Sharing out the kinetic energy in H₆⁵⁺ as a piece of the body-centred cubic lattice

Nuclei 1–6, each of charge 1, are fixed at (0,0,0), (1,1,1), (2,0,0), (2,0,2), (3,1,1) and (4,2,2), in units of 1/√3. An electron in ℝ³, at distances r₁, …, r₆ from them, has H = −½Δ − 1/r₁ − … − 1/r₆ in atomic units. How well do fragments of fewer than 6 nuclei bound its ground energy E from below?

Bounds are rounded outwards (lower ones down, upper ones up). Gaps, and the percentages of them closed, come from the printed bounds.

The point group is C₁, and no two sites are equivalent. The distances are
site | to 1 | to 2 | to 3 | to 4 | to 5 | to 6
1 | 0 | 1 | 1.15 | 1.63 | 1.91 | 2.83
2 | 1 | 0 | 1 | 1 | 1.15 | 1.91
3 | 1.15 | 1 | 0 | 1.15 | 1 | 2
4 | 1.63 | 1 | 1.15 | 0 | 1 | 1.63
5 | 1.91 | 1.15 | 1 | 1 | 0 | 1
6 | 2.83 | 1.91 | 2 | 1.63 | 1 | 0

If H is an average of Hamiltonians with charges on fewer sites, E is at least the average of their ground energies, since H's ground state is a trial state for each of these fragments. Single atoms do best with charge 6 each and the weights 1/6, 1/6, 1/6, 1/6, 1/6 and 1/6, which gives E ≥ −18. For more sites, a search with linear programs picks weights, and charges in steps of 0.5. Beyond pairs it skips some sets of sites, favouring the most spread out. Pairs are certified in spheroidal coordinates, larger fragments by Birman–Schwinger.

With nearest-neighbour pairs:
−½Δ − 4/r₁ − 2/r₂ (sites 1 apart) ≥ −10.049, weight 1/4
−½Δ − 2/r₂ − 4/r₄ (sites 1 apart) ≥ −10.049, weight 1/4
−½Δ − 4/r₃ − 2/r₅ (sites 1 apart) ≥ −10.049, weight 1/4
−½Δ − 2/r₅ − 4/r₆ (sites 1 apart) ≥ −10.049, weight 1/4
The charges add up: (1/4)(4) = 1 on {1}; (1/4)(2) + (1/4)(2) = 1 on {2}; (1/4)(4) = 1 on {3}; (1/4)(4) = 1 on {4}; (1/4)(2) + (1/4)(2) = 1 on {5}; (1/4)(4) = 1 on {6}. So E ≥ −(1/4)(10.049) − (1/4)(10.049) − (1/4)(10.049) − (1/4)(10.049) ≥ −10.049.

With all pairs:
−½Δ − 3/r₁ − 3/r₅ (sites 1.91 apart) ≥ −6.197, weight 1/3
−½Δ − 3/r₂ − 3/r₆ (sites 1.91 apart) ≥ −6.197, weight 1/3
−½Δ − 3/r₃ − 3/r₄ (sites 1.15 apart) ≥ −7.657, weight 1/3
The charges add up: (1/3)(3) = 1 on {1}; (1/3)(3) = 1 on {2}; (1/3)(3) = 1 on {3}; (1/3)(3) = 1 on {4}; (1/3)(3) = 1 on {5}; (1/3)(3) = 1 on {6}. So E ≥ −(1/3)(6.197) − (1/3)(6.197) − (1/3)(7.657) ≥ −6.684.

With triples:
−½Δ − 1/r₁ − 2/r₂ − 2/r₅ (sites 1, 1.91, 1.15 apart) ≥ −4.922, weight 1/6
−½Δ − 2.5/r₁ − 2/r₄ − 2/r₅ (sites 1.63, 1.91, 1 apart) ≥ −5.999, weight 1/3
−½Δ − 2/r₂ − 2/r₃ − 2/r₆ (sites 1, 1.91, 2 apart) ≥ −5.485, weight 1/6
−½Δ − 2/r₂ − 2/r₃ − 2.5/r₆ ≥ −5.789, weight 1/6
−½Δ − 2/r₃ − 2/r₄ − 1.5/r₆ (sites 1.15, 2, 1.63 apart) ≥ −5.012, weight 1/6
The charges add up: (1/6)(1) + (1/3)(2.5) = 1 on {1}; (1/6)(2) + (1/6)(2) + (1/6)(2) = 1 on {2}; (1/6)(2) + (1/6)(2) + (1/6)(2) = 1 on {3}; (1/3)(2) + (1/6)(2) = 1 on {4}; (1/6)(2) + (1/3)(2) = 1 on {5}; (1/6)(2) + (1/6)(2.5) + (1/6)(1.5) = 1 on {6}. So E ≥ −(1/6)(4.922) − (1/3)(5.999) − (1/6)(5.485) − (1/6)(5.789) − (1/6)(5.012) ≥ −5.535.

With quadruples:
−½Δ − 1/r₁ − 2/r₂ − 2/r₅ (sites 1, 1.91, 1.15 apart) ≥ −4.922, weight 1/2
−½Δ − 1/r₁ − 2/r₃ − 2/r₄ − 2/r₆ (sites 1.15, 1.63, 2.83, 1.15, 2, 1.63 apart) ≥ −6.064, weight 1/2
The charges add up: (1/2)(1) + (1/2)(1) = 1 on {1}; (1/2)(2) = 1 on {2}; (1/2)(2) = 1 on {3}; (1/2)(2) = 1 on {4}; (1/2)(2) = 1 on {5}; (1/2)(2) = 1 on {6}. So E ≥ −(1/2)(4.922) − (1/2)(6.064) ≥ −5.493.

All 6 nuclei together, with 8 Sturmian shells each, give −4.9929 ≤ E ≤ −4.9832 in 1.4 s. Gaps are measured from −4.9832.
fragments | site sets tried | lower | gap/(−E) | previous gap closed | added time
atoms | 6 | −18 | 261% | – | –
nearest-neighbour pairs | 6 | −10.049 | 102% | 61% | 0.3 s
all pairs | 15 | −6.684 | 34% | 66% | 0.3 s
triples | 9 | −5.535 | 11% | 68% | 15 s
quadruples | 6 | −5.493 | 10% | 8% | 17 s

By weight, the chosen pairs are 1.66 apart, against 1.42 over all 15 pairs. Searching again without one pair takes −6.684 to −6.780 for {1,5}, −6.780 for {2,6} and −6.780 for {3,4}. The pair bound lets each fragment choose its own state, with these uncertified moments:
state | ⟨−½Δ⟩ | ⟨1/r⟩ at 1 | ⟨1/r⟩ at 2 | ⟨1/r⟩ at 3 | ⟨1/r⟩ at 4 | ⟨1/r⟩ at 5 | ⟨1/r⟩ at 6
{1,5}, charges 3, 3 | 4.09 | 1.71 | – | – | – | 1.71 | –
{2,6}, charges 3, 3 | 4.09 | – | 1.71 | – | – | – | 1.71
{3,4}, charges 3, 3 | 4.05 | – | – | 1.95 | 1.95 | – | –
all 6 | 1.5 | 0.816 | 1.30 | 1.26 | 1.20 | 1.24 | 0.653
On average they pay 4.08 of kinetic energy for 10.8 of attraction, where the real state pays 1.5 for 6.5.

The nuclei repel by at least 11.72, so the −10.049 from nearest-neighbour pairs, unlike the atoms' bound, puts this geometry above −0.5, the energy of hydrogen and 5 distant bare nuclei.